Temple's bound or Lehmann's? 4 electrons in 4 orbitals of the molecule C₂H₈BN (SMILES CCBN) with its B–N bond stretched to 3.55 Å

The molecule C₂H₈BN (SMILES CCBN, with its heavy atoms numbered from the left), with its B–N bond stretched from 1.38 to 3.55 Å. We keep 4 electrons in 4 localized RHF/6-31G orbitals, and freeze the other 28. Filled in the mean field: 1 = σ(B–N), 2 = p(N). Empty: 3 = p(B), 4 = σ*(B–N).
H = Σ h_pq E_pq + ½ Σ (pq|rs) (E_pq E_rs − δ_qr E_ps), where E_pq = a†_p↑ a_q↑ + a†_p↓ a_q↓. It is defined by these rounded integrals, in millihartree, with h_pq = h_qp and (pq|rs) = (qp|rs) = (rs|pq). Any others are small, and are set to zero.
h11 = −2038, h22 = −1857, h33 = −623, h44 = −969, h12 = 36, h13 = 5, h14 = 406, h23 = 44, h24 = −6, h34 = −2
(11|11) = 581, (11|22) = 524, (11|33) = 199, (11|44) = 317, (22|22) = 631, (22|33) = 146, (22|44) = 256, (33|33) = 481, (33|44) = 385, (44|44) = 421
(12|12) = 76, (13|13) = 5, (14|14) = 99, (23|23) = 1, (24|24) = 9, (34|34) = 23
(11|12) = 2, (11|13) = −2, (11|14) = −146, (11|23) = −13, (11|24) = 1, (11|34) = 1, (22|12) = −14, (22|13) = −1, (22|14) = −141, (22|23) = −20, (22|24) = 3, (33|12) = −2, (33|13) = 1, (33|14) = 80, (33|23) = 10, (33|24) = 1, (44|12) = −3, (44|14) = 37, (44|23) = 3, (44|24) = 2
(12|13) = −2, (12|24) = −22, (12|34) = 3, (13|14) = 1, (13|24) = 1, (13|34) = 10, (14|23) = 8

The aim is a narrow proved window on the lowest singlet level. The exact low levels and their states were computed first, by diagonalization. No proof relies on them, but they were used to pose the problem, and help to choose where to start, which bounds to try or keep and when to stop. A ket such as |2u0d⟩ is the normalized, spin-adapted configuration with those occupations n1, n2, …, where u and d are single electrons that raise and lower the running spin by ½ (Condon–Shortley phases, creators in orbital order). Numbers are shown rounded, so 0.00 need not be exactly zero, and bounds are rounded outwards. Any number whose inputs aren't all shown comes from unrounded values, and a list of the lowest or largest may stop within a tie.

Setting up
E₁ ≤ E₂ ≤ … are the levels of H on the 20 singlet configurations of 4 electrons.
Measure energies from ⟨2200|H|2200⟩ = 2h11 + 2h22 + (11|11) + (22|22) + 4(11|22) − 2(12|12) = −2·2038 − 2·1857 + 581 + 631 + 4·524 − 2·76 = −4634. The mean field of |2200⟩, F_pq = h_pq + Σ_r n_r [(pq|rr) − ½(pr|rq)], has F11 = −485, F22 = −254, F33 = 61, F44 = 69 and F12 = 24, with the rest at most 1 in size.
The lowest diagonal energies:
  |2200⟩ at 0
  ⟨2u0d|H|2u0d⟩ = F44 − F22 − (22|44) + 2(24|24) = 69 + 254 − 256 + 2·9 = 85 (p(N) → σ*)
  ⟨2ud0|H|2ud0⟩ = F33 − F22 − (22|33) + 2(23|23) = 61 + 254 − 146 + 2 = 171 (p(N) → p(B))
  |u2d0⟩ at 357, |u20d⟩ at 435

A trial state for E₁
Let ψ be the normalized lowest state in a trial space of selected configurations, with the mean μ (an upper bound), the residual r = (H − μ)ψ and the variance σ² = |r|². Select |2200⟩. Then μ = 0.0 and σ² = 10100. Adding a configuration f, with residual r and Δ = H_ff − μ, should lower μ by the second-order gain √(Δ²/4 + r²) − Δ/2 ≈ r²/Δ. Each addition cancels its share of σ², but brings new residuals.
Candidates to add:
  |0202⟩ (σ² → σ*²): r = 99, Δ = 1040, gain 9.3, share 97%
Add it. Then μ = −9.3 and σ² = 823. If the first level is E and the second is at least β > μ, then ⟨(H − E)(H − β)⟩ ≥ 0 gives Temple's bound E ≥ μ − σ²/(β − μ), whose last term is the loss.

How many states to follow
The eigenvalues θ₁ ≤ θ₂ ≤ … of H in a trial space of selected configurations (Ritz values) bound the levels from above. Their unit vectors φ_k, with the largest coefficient positive, have residuals r_k = (H − θ_k)φ_k outside that space. Select |2200⟩, |2u0d⟩, |2ud0⟩, |u2d0⟩, |0202⟩, |uudd⟩, |ud02⟩ and |udud⟩. Their matrix's lower triangle:
  |2200⟩: 0
  |2u0d⟩: −1.4, 85
  |2ud0⟩: 0, −1, 171
  |u2d0⟩: 1.4, −1, −22, 357
  |0202⟩: 99, 0, 0, 0, 1040
  |uudd⟩: 12, −2.4, 231.5, 1.2, 13.9, 932
  |ud02⟩: 0, −200, 0, 0, 23, 1.2, 860
  |udud⟩: −9, −1.4, −178.9, 0.71, −2, −74.48, −2.1, 1016
The lowest Ritz values are −9.8, 36.5, 79.5, 358.6 and 897.9, and |r₁|² = 832. As no β can pass θ₂, Temple's bound for φ₁ must lose at least 832/46 = 18. Lehmann's bound is Temple's for m states at once. If level m + 1 is at least β > θ_m, then levels 1 to m are at least the eigenvalues, in order, of the matrix L_kl = θ_k δ_kl − r_k·r_l/√((β − θ_k)(β − θ_l)).
Up to E₅, the exact levels have gaps of over 25 above E₁, E₂, E₃ and E₄. A proof was sought for each. To show Lehmann's bound, the gap above E₃ was picked, by comparing the results for two or more states, leaving out any that needed a longer proof. For comparison, first follow one state.

A lower bound on E₂
Gershgorin's theorem, with positive weights w, comes from a square (w_g c_f ± w_f c_g)² in the amplitudes of each two coupled configurations. Outside a chosen model space, it puts H above the diagonal matrix G_f = H_ff − R_f/w_f, with R_f = Σ |H_fg| w_g over the others outside. If the model space has m configurations, then by min-max level m + 1 is at least the lowest row G_f.
Take |2200⟩ as the model space. Equal weights give:
  |2u0d⟩: 85 − (200 to |ud02⟩ + 23 to |20ud⟩ + 21 to |u20d⟩ + 33 to 10 others) = −192
  |2ud0⟩: 171 − (231.5 to |uudd⟩ + 179 to |udud⟩ + 99 to |0ud2⟩ + 103.3 to 9 others) = −442
The other 17 rows are at least −1. So E₂ ≥ −442. No weights can lift every row above a configuration's second-order energy, the lowest root of t = H_ff − Σ H_fg²/(H_gg − t), since each neighbour g needs w_g ≥ |H_fg| w_f/(H_gg − t). The lowest root, for |2u0d⟩, is t = 85 − 200²/(860 − t) − 21²/(435 − t) − 23²/(883 − t) − … = 35. The true limit for weights is 14 (computed), the lowest level outside the model space if every coupling is made negative. To reach a target t, start at w = 1 and keep raising each weight to the first whole number above R_f/(H_ff − t).
Take the target t = 10, which bisection finds to be the highest multiple of 5 that weights of up to 200 reach. Three rows fall short, needing 277/75 = 3.7 for |2u0d⟩, 613/161 = 3.8 for |2ud0⟩ and 932/922 = 1.0 for |uudd⟩. The weights settle at 84 for |2ud0⟩; 32 for |uudd⟩; 27 for |2u0d⟩; 22 for |udud⟩; 15 for |0ud2⟩; 10 for |u20d⟩; 9 for |u2d0⟩; 2 to 7 for 11 more; 1 elsewhere. For example:
  |2ud0⟩: 171 − (231·32 to |uudd⟩ + 179·22 to |udud⟩ + 2179 to 10 others)/84 = 10
  |uudd⟩: 932 − (231.5·84 to |2ud0⟩ + 495·15 to |0ud2⟩ + 2320 to 14 others)/32 = 20
So E₂ ≥ 10.

A trial state for E₁
Select |2200⟩, |2u0d⟩, |2ud0⟩, |u2d0⟩, |0202⟩, |uudd⟩, |ud02⟩ and |udud⟩. Then μ = −9.8 and σ² = 832. Here ψ = 0.99|2200⟩ − 0.09|0202⟩ + 0.04|2ud0⟩ + 0.04|2u0d⟩ − 0.02|uudd⟩ + 0.01|udud⟩ + 0.01|ud02⟩ + …. With β = 10, E₁ ≥ −9.76 − 832/19.8 = −52.
Now follow three states.

A lower bound on E₄
Take |2200⟩, |2ud0⟩ and |2u0d⟩ as the model space. Equal weights give:
  |u2d0⟩: 357 − (236 to |02ud⟩ + 25 to |ud20⟩ + 22 to |20ud⟩ + 23 to 5 others) = 51
  |u20d⟩: 435 − (259 to |0202⟩ + 31 to |2002⟩ + 17 to |uudd⟩ + 46 to 5 others) = 82
The other 15 rows are at least 233. So E₄ ≥ 51. The lowest root, for |u2d0⟩, is t = 357 − 236²/(1161 − t) − 22²/(883 − t) − 25²/(1258 − t) − … = 291. The true limit for weights is 287 (computed).
Take the target t = 260, which bisection finds to be the highest multiple of 20 that weights of up to 20 reach. Three rows fall short, needing 306/97 = 3.2 for |u2d0⟩, 353/175 = 2.0 for |u20d⟩ and 698/672 = 1.0 for |uudd⟩. The weights settle at 6 for |u2d0⟩; 4 for |u20d⟩; 2 for |20ud⟩, |uudd⟩, |0202⟩ and |02ud⟩; 1 elsewhere. For example:
  |u2d0⟩: 357 − (236·2 to |02ud⟩ + 22·2 to |20ud⟩ + 49 to 6 others)/6 = 263
  |u20d⟩: 435 − (259·2 to |0202⟩ + 17·2 to |uudd⟩ + 80 to 6 others)/4 = 277
So E₄ ≥ 260.

Trial states for E₁
Select |2200⟩, |2u0d⟩, |2ud0⟩, |u2d0⟩, |0202⟩, |uudd⟩, |ud02⟩ and |udud⟩, and follow three states. Then θ = (−9.8, 36.5, 79.5) and |r|² = (832, 1020, 6240). Here φ₁ = 0.99|2200⟩ − 0.09|0202⟩ + 0.04|2ud0⟩ + 0.04|2u0d⟩ + …; φ₂ = 0.97|2u0d⟩ + 0.24|ud02⟩ − 0.04|2200⟩ + 0.01|2ud0⟩ + …; φ₃ = 0.95|2ud0⟩ − 0.24|uudd⟩ + 0.16|udud⟩ + 0.08|u2d0⟩ + …. With β = 260, L11 = −9.76 − 832/270 = −12.84, L22 = 36.46 − 1020/224 = 31.9, L33 = 79.49 − 6240/180.5 = 44.9, L12 = −572/√(270·224) = −2.3, L13 = −807/√(270·180.5) = −3.7 and L23 = −84.3/√(224·180.5) = −0.42. Its eigenvalues give E₁ ≥ −13.20, E₂ ≥ 32.0 and E₃ ≥ 45.1. From here, aim for a window of at most 0.2 on E₁.
Large residuals:
  |2020⟩: H_ff = 1160, r₁ = 2.4, r₂ = 0.53, r₃ = 0.952·42.4 − 0.24·14 − 0.16·2 − 0.043 = 37
  |20ud⟩: H_ff = 883, r₁ = 1.4, r₂ = 0.971·23 − 0.24·2 + 0.0040·47 + 0.0042·22 + … = 22, r₃ = 6.0
  |u20d⟩: H_ff = 435, r₁ = −0.094·259 − 0.039·21 + 0.039·13 − 0.020·17 + … = −25, r₂ = −21, r₃ = 8.6
  |0ud2⟩: H_ff = 2034, r₁ = −13, r₂ = 0.16, r₃ = −0.24·495 + 0.952·99 − 0.16·240 + 0.0084·42 + … = −65
This step's goal is to bring the window on E₁ below 0.18. Steps of one configuration were tried first, but the best falls short of that. Add |u20d⟩ and |0ud2⟩, the best two of these for the window on E₁. Then θ = (−11.543, 35.235, 76.689) and |r|² = (39.9, 594, 1880). With β = 260, L11 = −11.543 − 39.9/272 = −11.690, L22 = 35.2353 − 594/224.8 = 32.59, L33 = 76.6895 − 1880/183 = 66.4, L12 = −85.7/√(272·224.8) = −0.35, L13 = −167/√(272·183) = −0.75 and L23 = −264/√(224.8·183) = −1.3. Its eigenvalues give E₁ ≥ −11.701, E₂ ≥ 32.54 and E₃ ≥ 66.4. Choosing by |r₂| gives θ = (−11.446, 34.665, 79.193), |r|² = (209, 237, 6110), E₁ ≥ −12.576. Choosing by |r₃| gives θ = (−9.869, 36.458, 75.726), |r|² = (653, 1020, 1240), E₁ ≥ −12.416.

Result
The states that were shown but not kept give E₂ ≤ 34.665 and E₃ ≤ 75.726. Here φ₁ = 0.99|2200⟩ − 0.11|0202⟩ + 0.07|2u0d⟩ + 0.07|u20d⟩ + …; φ₂ = 0.97|2u0d⟩ + 0.23|ud02⟩ − 0.08|2200⟩ + 0.06|u20d⟩ + …; φ₃ = 0.94|2ud0⟩ − 0.26|uudd⟩ + 0.17|udud⟩ + 0.08|u2d0⟩ + ….
So E₁ lies in [−11.701, −11.543], a window of 0.158. Also E₂ lies in [32.54, 34.665] and E₃ lies in [66.4, 75.726]. Diagonalization gives E₁ = −11.584, E₂ = 34.45, E₃ = 74.6 and E₄ = 294 (computed). Even with the exact E₂ as β, Temple's bound for φ₁ would lose 39.9/46 = 0.87.